Testing whether energies add for a hindered plane rotor

(a) A plane rotor has H = −d²/dθ² + V with V = 4 cos 2θ + (1/2) cos 3θ, on 2π-periodic functions and in units of its rotational constant. E₀ is its lowest energy. The ground state has no node, so work among states even in θ. With c = cos θ ∈ [−1, 1], V = 2c³ + 8c² − 3c/2 − 4. Let e₁ and e₂ be the corresponding energies with V replaced by V₁ = 2c³ and by V₂ = 8c² − 3c/2 − 4. Prove or refute the claim E₀ ≥ e₁ + e₂.
(b) As in (a), with V = 4 cos 2θ + cos 3θ (which becomes 4c³ + 8c² − 3c − 4), V₁ = −3c and V₂ = 4c³ + 8c² − 4.
(c) As in (a), with V = 4 cos 2θ + 4 cos 3θ (which becomes 16c³ + 8c² − 12c − 4), V₁ = −12c and V₂ = 16c³ + 8c² − 4.

Bounds are rounded outwards (lower ones down, upper ones up). Percentages and bounds on e₁ + e₂ come from the rounded numbers as printed.

(a) Adding the two Hamiltonians counts the kinetic energy twice, so the claim is not automatic. For real W(θ), integrating ‖ψ′ + Wψ‖² by parts gives H = A†A + U, with A = d/dθ + W and U = V + W′ − W². As A†A ≥ 0, H ≥ inf U, and a number lies under U if the difference can be written with no negative term.

For V₁. Take ψ = 1 − c, so that ψ′ = sin θ. Averaging over the normalized measure, ⟨cⁿ⁺²⟩/⟨cⁿ⟩ = (n + 1)/(n + 2) and odd moments vanish, so ⟨c²⟩ = 1/2 and ⟨c⁴⟩ = 3/8. Then
  norm = ⟨c² − 2c + 1⟩ = 1/2 + 1 = 3/2
  kinetic = ⟨−c² + 1⟩ = −1/2 + 1 = 1/2
  potential = ⟨2c⁵ − 4c⁴ + 2c³⟩ = −3/2
and e₁ ≤ (1/2 − 3/2)/(3/2) = −2/3 < −0.66.

For V₂. Take ψ = 1 + c/5 − 4c²/5, so that ψ′ = (8c/5 − 1/5) sin θ. Averaging over the normalized measure, ⟨cⁿ⁺²⟩/⟨cⁿ⟩ = (n + 1)/(n + 2) and odd moments vanish, so ⟨c²⟩ = 1/2, ⟨c⁴⟩ = 3/8 and ⟨c⁶⟩ = 5/16. Then
  norm = ⟨16c⁴/25 − 8c³/25 − 39c²/25 + 2c/5 + 1⟩ = 6/25 − 39/50 + 1 = 23/50
  kinetic = ⟨−64c⁴/25 + 16c³/25 + 63c²/25 − 16c/25 + 1/25⟩ = −24/25 + 63/50 + 1/25 = 17/50
  potential = ⟨128c⁶/25 − 88c⁵/25 − 364c⁴/25 + 341c³/50 + 341c²/25 − 31c/10 − 4⟩ = 8/5 − 273/50 + 341/50 − 4 = −26/25
and e₂ ≤ (17/50 − 26/25)/(23/50) = −35/23 < −1.52.

For V. With W = (bc + a) sin θ, U = b²c⁴ + (2ab + 2)c³ + (a² − b² + 2b + 8)c² + (−2ab + a − 3/2)c − a² − b − 4, and inf U is largest near a = 0.237 and b = −2.32. For W = (1/6 − 7c/3) sin θ,
  W′ = −14c²/3 + c/6 + 7/3 and W² = −49c⁴/9 + 7c³/9 + 65c²/12 − 7c/9 + 1/36
  U = 49c⁴/9 + 11c³/9 − 25c²/12 − 5c/9 − 61/36
  U + 33/16 = (49/9)(c² + 11c/98 − 1/4)² + (9/16)(c − 2/9)² + 55c²/7056 ≥ 0
so E₀ ≥ −33/16 > −2.07.

So e₁ + e₂ ≤ −2.18 < −2.07 ≤ E₀, and the claim is true here. Numerically (uncertified) e₁ ≈ −0.754, e₂ ≈ −1.623 and E₀ ≈ −1.531, so the sum is off by 33% of the zero-point energy (2.54).

(b) For V₁. Take ψ = 1 + c, so that ψ′ = −sin θ. Averaging over the normalized measure, ⟨cⁿ⁺²⟩/⟨cⁿ⟩ = (n + 1)/(n + 2) and odd moments vanish, so ⟨c²⟩ = 1/2. Then
  norm = ⟨c² + 2c + 1⟩ = 1/2 + 1 = 3/2
  kinetic = ⟨−c² + 1⟩ = −1/2 + 1 = 1/2
  potential = ⟨−3c³ − 6c² − 3c⟩ = −3
and e₁ ≤ (1/2 − 3)/(3/2) = −5/3 < −1.66.

For V₂. Take ψ = 1 − c/3 − 2c²/3, so that ψ′ = (4c/3 + 1/3) sin θ. Averaging over the normalized measure, ⟨cⁿ⁺²⟩/⟨cⁿ⟩ = (n + 1)/(n + 2) and odd moments vanish, so ⟨c²⟩ = 1/2, ⟨c⁴⟩ = 3/8 and ⟨c⁶⟩ = 5/16. Then
  norm = ⟨4c⁴/9 + 4c³/9 − 11c²/9 − 2c/3 + 1⟩ = 1/6 − 11/18 + 1 = 5/9
  kinetic = ⟨−16c⁴/9 − 8c³/9 + 5c²/3 + 8c/9 + 1/9⟩ = −2/3 + 5/6 + 1/9 = 5/18
  potential = ⟨16c⁷/9 + 16c⁶/3 − 4c⁵/3 − 128c⁴/9 − 28c³/9 + 116c²/9 + 8c/3 − 4⟩ = 5/3 − 16/3 + 58/9 − 4 = −11/9
and e₂ ≤ (5/18 − 11/9)/(5/9) = −17/10 = −1.7.

For V. With W = ac sin θ, U = a²c⁴ + 4c³ + (−a² + 2a + 8)c² − 3c − a − 4, and inf U is largest near a = −2.12. For W = −2c sin θ,
  W′ = 2 − 4c² and W² = 4c² − 4c⁴
  U = 4c⁴ + 4c³ − 3c − 2
  U + 23/8 = 4c⁴ + 4c³ − 3c + 7/8 = 4(c² + c/2 − 3/8)² + 2(c − 3/8)² + 1/32 ≥ 0
so E₀ ≥ −23/8 > −2.88.

So e₁ + e₂ ≤ −3.36 < −2.88 ≤ E₀, and the claim is true here. Numerically (uncertified) e₁ ≈ −1.842, e₂ ≈ −1.771 and E₀ ≈ −1.581, so the sum is off by 76% of the zero-point energy (2.68).

(c) For V₁. Take ψ = 1 + 4c/3, so that ψ′ = −(4/3) sin θ. Averaging over the normalized measure, ⟨cⁿ⁺²⟩/⟨cⁿ⟩ = (n + 1)/(n + 2) and odd moments vanish, so ⟨c²⟩ = 1/2. Then
  norm = ⟨16c²/9 + 8c/3 + 1⟩ = 8/9 + 1 = 17/9
  kinetic = ⟨−16c²/9 + 16/9⟩ = −8/9 + 16/9 = 8/9
  potential = ⟨−64c³/3 − 32c² − 12c⟩ = −16
and e₁ ≤ (8/9 − 16)/(17/9) = −8.

For V₂. Take ψ = 1 − c, so that ψ′ = sin θ. Averaging over the normalized measure, ⟨cⁿ⁺²⟩/⟨cⁿ⟩ = (n + 1)/(n + 2) and odd moments vanish, so ⟨c²⟩ = 1/2 and ⟨c⁴⟩ = 3/8. Then
  norm = ⟨c² − 2c + 1⟩ = 1/2 + 1 = 3/2
  kinetic = ⟨−c² + 1⟩ = −1/2 + 1 = 1/2
  potential = ⟨16c⁵ − 24c⁴ + 4c² + 8c − 4⟩ = −9 + 2 − 4 = −11
and e₂ ≤ (1/2 − 11)/(3/2) = −7.

For V. With W = ac² sin θ, U = a²c⁶ − a²c⁴ + (3a + 16)c³ + 8c² − (2a + 12)c − 4, and inf U is largest near a = −4.89. For W = −4c² sin θ,
  W′ = 8c − 12c³ and W² = 16c⁴ − 16c⁶
  U = 16c⁶ − 16c⁴ + 4c³ + 8c² − 4c − 4
  U + 14/3 = 16c⁶ − 16c⁴ + 4c³ + 8c² − 4c + 2/3 = (c − 1/4)²[(c + 5/6)²[16(c − 7/12)² + 14/9] + (353/144 − 46c/27)] + (161/768 − 5c/32) ≥ 0
so E₀ ≥ −14/3 > −4.67.

So e₁ + e₂ ≤ −15.00 < −4.67 ≤ E₀, and the claim is true here. Numerically (uncertified) e₁ ≈ −9.615, e₂ ≈ −8.602 and E₀ ≈ −2.474, so the sum is off by 388% of the zero-point energy (4.06).